Forces and potentials from energy bounds for ¹Σg⁺, ³Σu⁺ and ¹Σu⁺ in O₂¹⁴⁺ at R = 0.4 bohr

Two electrons move in the continuum around fixed nuclei: O(1) and O(2) are a distance R apart, where R = 0.4. In atomic units Ĥ = h₁ + h₂ + 1/r₁₂, with h = −∇²/2 − 8/r_O(1) − 8/r_O(2). Energies omit the nuclear repulsion, 64/0.4 = 160. The point group is D∞h, of whose rotations about the z axis only multiples of 45° are used to sort the states. In each of the sectors ¹Σg⁺ (totally symmetric), ³Σu⁺ (transforming like z) and ¹Σu⁺, the levels are E₀ ≤ E₁ ≤ …, with each multiplet counted once. What does an enclosure of E₀ prove about the exact state?

Bounds are rounded outwards (lower ones and ρ down, upper ones up), and the factor 2λ + 2c − s is rounded up. Relative widths come from the printed numbers.

Certified lower bounds on the levels of h include −56.531 (1σg), −44.947 (1σu), −19.973 (2σg) and −16.115 (2σu). Their sums bound the levels of Ĥ, as the repulsion is positive. Bazley's projection, 1/r₁₂ ≥ (Q r₁₂ Q)⁻¹ with Q spanned by the pairs of 20 orbitals, restores part of it:

sector | some low configurations without repulsion | Bazley's E₀ ≥ | Bazley's E₁ ≥
¹Σg⁺ | (1σg)² −113.062, (1σu)² −89.894, 1σg 2σg −76.504 | −109.348 | −86.415
³Σu⁺ | 1σg 1σu −101.478, 1σg 2σu −72.646, 1σu 2σg −64.920 | −99.060 | −71.137
¹Σu⁺ | 1σg 1σu −101.478, 1σg 2σu −72.646, 1σu 2σg −64.920 | −96.880 | −71.021

A normalized ψ of K correlated Gaussians has λ = ⟨Ĥ⟩ and r = (Ĥ − λ)ψ. Even with half its kinetic energy, h is certified to stay above −90. So with T the electrons' kinetic energy and any s > 0, Ĥ + c ≥ (T + s)/2 for c = 180 + s/2. Given ρ ≤ E₁ and μ ≥ ⟨r|(Ĥ + c)⁻¹|r⟩, the weighted Temple inequality bounds λ − E₀ by ε = μ(ρ + c)/(ρ − λ). Where Bazley's bound on E₀ is closer, ε is the distance to that. The part χ of ψ orthogonal to the exact state lies above ρ and has ⟨χ|Ĥ − E₀|χ⟩ ≤ ε, so ‖χ‖² ≤ b = ε/(ρ − λ) and ⟨χ|T|χ⟩ ≤ τ = 2ε + (2λ + 2c − s)b. By hydrogen's inequality ⟨χ|1/r|χ⟩ ≤ ‖χ‖‖∇χ‖, its 1/r₁₂ is at most √(bτ), and its Σ1/r over both electrons twice that. For an operator A ≥ 0, √⟨A⟩ obeys the triangle inequality, so the exact mean lies between the two values (√⟨ψ|A|ψ⟩ ± √⟨χ|A|χ⟩)², once the larger is divided by 1 − b. Each step is rounded outwards, with μ covering the rounding of λ, and each ± has one more unit in its last digit for the rounding of the root before it.

¹Σg⁺ has ρ = −86.42, s = 50 and c = 205. Some smaller bases give:

K | λ | μ | ε | b | τ | √(T in ψ) ± √τ | exact T
16 | −109.066 | 0.0367 | 0.193 | 0.00853 | 1.60 | 7.59 ± 1.28 | [39, 80]
32 | −109.0797 | 0.00305 | 0.0160 | 0.000707 | 0.133 | 7.595 ± 0.366 | [52, 64]
64 | −109.080872 | 0.000166 | 0.000869 | 3.84×10⁻⁵ | 0.00719 | 7.5952 ± 0.0849 | [56.4, 59.0]

At K = 128 (7.0 s), λ = −109.0809279 and μ = 1.61×10⁻⁵. Rounding up, ε = 0.0000843, b = 0.0000843/22.6609279 = 3.73×10⁻⁶, τ = 2·0.0000843 + 141.84·3.73×10⁻⁶ = 0.000698 and √(bτ) = 5.11×10⁻⁵.

A | mean in ψ | its root ± √(bound in χ) | exact mean | relative width
T | 57.68712 | 7.5952 ± 0.0266 | [57.28, 58.10] | 1.4%
1/r₁₂ | 3.835226 | 1.95837 ± 0.00716 | [3.807, 3.864] | 1.5%
Σ1/r_O(1) | 10.66270 | 3.2654 ± 0.0103 | [10.59, 10.74] | 1.4%

³Σu⁺ has ρ = −71.14, s = 50 and c = 205. Some smaller bases give:

K | λ | μ | ε | b | τ | √(T in ψ) ± √τ | exact T
16 | −99.001 | 0.0237 | 0.059 | 0.00212 | 0.462 | 8.601 ± 0.681 | [62, 87]
32 | −99.00962 | 0.00183 | 0.00879 | 0.000316 | 0.0688 | 8.601 ± 0.264 | [69.5, 78.7]
64 | −99.010301 | 9.75×10⁻⁵ | 0.000469 | 1.69×10⁻⁵ | 0.00368 | 8.6010 ± 0.0608 | [72.9, 75.1]

At K = 128 (8.1 s), λ = −99.0103324 and μ = 1.36×10⁻⁵. Rounding up, ε = 0.0000654, b = 0.0000654/27.8703324 = 2.35×10⁻⁶, τ = 2·0.0000654 + 161.98·2.35×10⁻⁶ = 0.000512 and √(bτ) = 3.47×10⁻⁵.

A | mean in ψ | its root ± √(bound in χ) | exact mean | relative width
T | 73.97761 | 8.6010 ± 0.0228 | [73.58, 74.38] | 1.1%
1/r₁₂ | 2.442961 | 1.56300 ± 0.00591 | [2.424, 2.462] | 1.6%
Σ1/r_O(1) | 10.964432 | 3.31126 ± 0.00835 | [10.90, 11.02] | 1.1%

¹Σu⁺ has ρ = −71.03, s = 50 and c = 205. Some smaller bases give:

K | λ | μ | ε | b | τ | √(T in ψ) ± √τ | exact T
16 | −96.301 | 0.0330 | 0.175 | 0.00693 | 1.52 | 8.39 ± 1.25 | [50, 94]
32 | −96.3147 | 0.00351 | 0.0186 | 0.000736 | 0.161 | 8.386 ± 0.403 | [63, 78]
64 | −96.316123 | 0.000166 | 0.000880 | 3.49×10⁻⁵ | 0.00761 | 8.3857 ± 0.0874 | [68.8, 71.8]

At K = 128 (8.6 s), λ = −96.3161786 and μ = 1.61×10⁻⁵. Rounding up, ε = 0.0000854, b = 0.0000854/25.2861786 = 3.38×10⁻⁶, τ = 2·0.0000854 + 167.37·3.38×10⁻⁶ = 0.000737 and √(bτ) = 5.00×10⁻⁵.

A | mean in ψ | its root ± √(bound in χ) | exact mean | relative width
T | 70.32080 | 8.3857 ± 0.0273 | [69.86, 70.78] | 1.3%
1/r₁₂ | 5.011861 | 2.23872 ± 0.00709 | [4.980, 5.044] | 1.3%
Σ1/r_O(1) | 10.72805 | 3.2754 ± 0.0101 | [10.66, 10.80] | 1.3%

The total energy E is E₀ ∈ [λ − ε, λ] plus the centres' own 160. The virial theorem gives the force on a uniform stretch, −R dE/dR = E + ⟨T⟩:

state | E | E + ⟨T⟩ | dE/dR | the frame tends to
¹Σg⁺ | [50.9189, 50.9191] | [108.1989, 109.0191] | [−272.6, −270.4] | expand
³Σu⁺ | [60.9896, 60.9897] | [134.5696, 135.3697] | [−338.5, −336.4] | expand
¹Σu⁺ | [63.6837, 63.6839] | [133.5437, 134.4639] | [−336.2, −333.8] | expand

The exact means are ordered (with overlapping ones in braces) as follows.
T: ¹Σg⁺ < ¹Σu⁺ < ³Σu⁺
1/r₁₂: ³Σu⁺ < ¹Σg⁺ < ¹Σu⁺
Σ1/r_O(1): {¹Σg⁺, ¹Σu⁺} < ³Σu⁺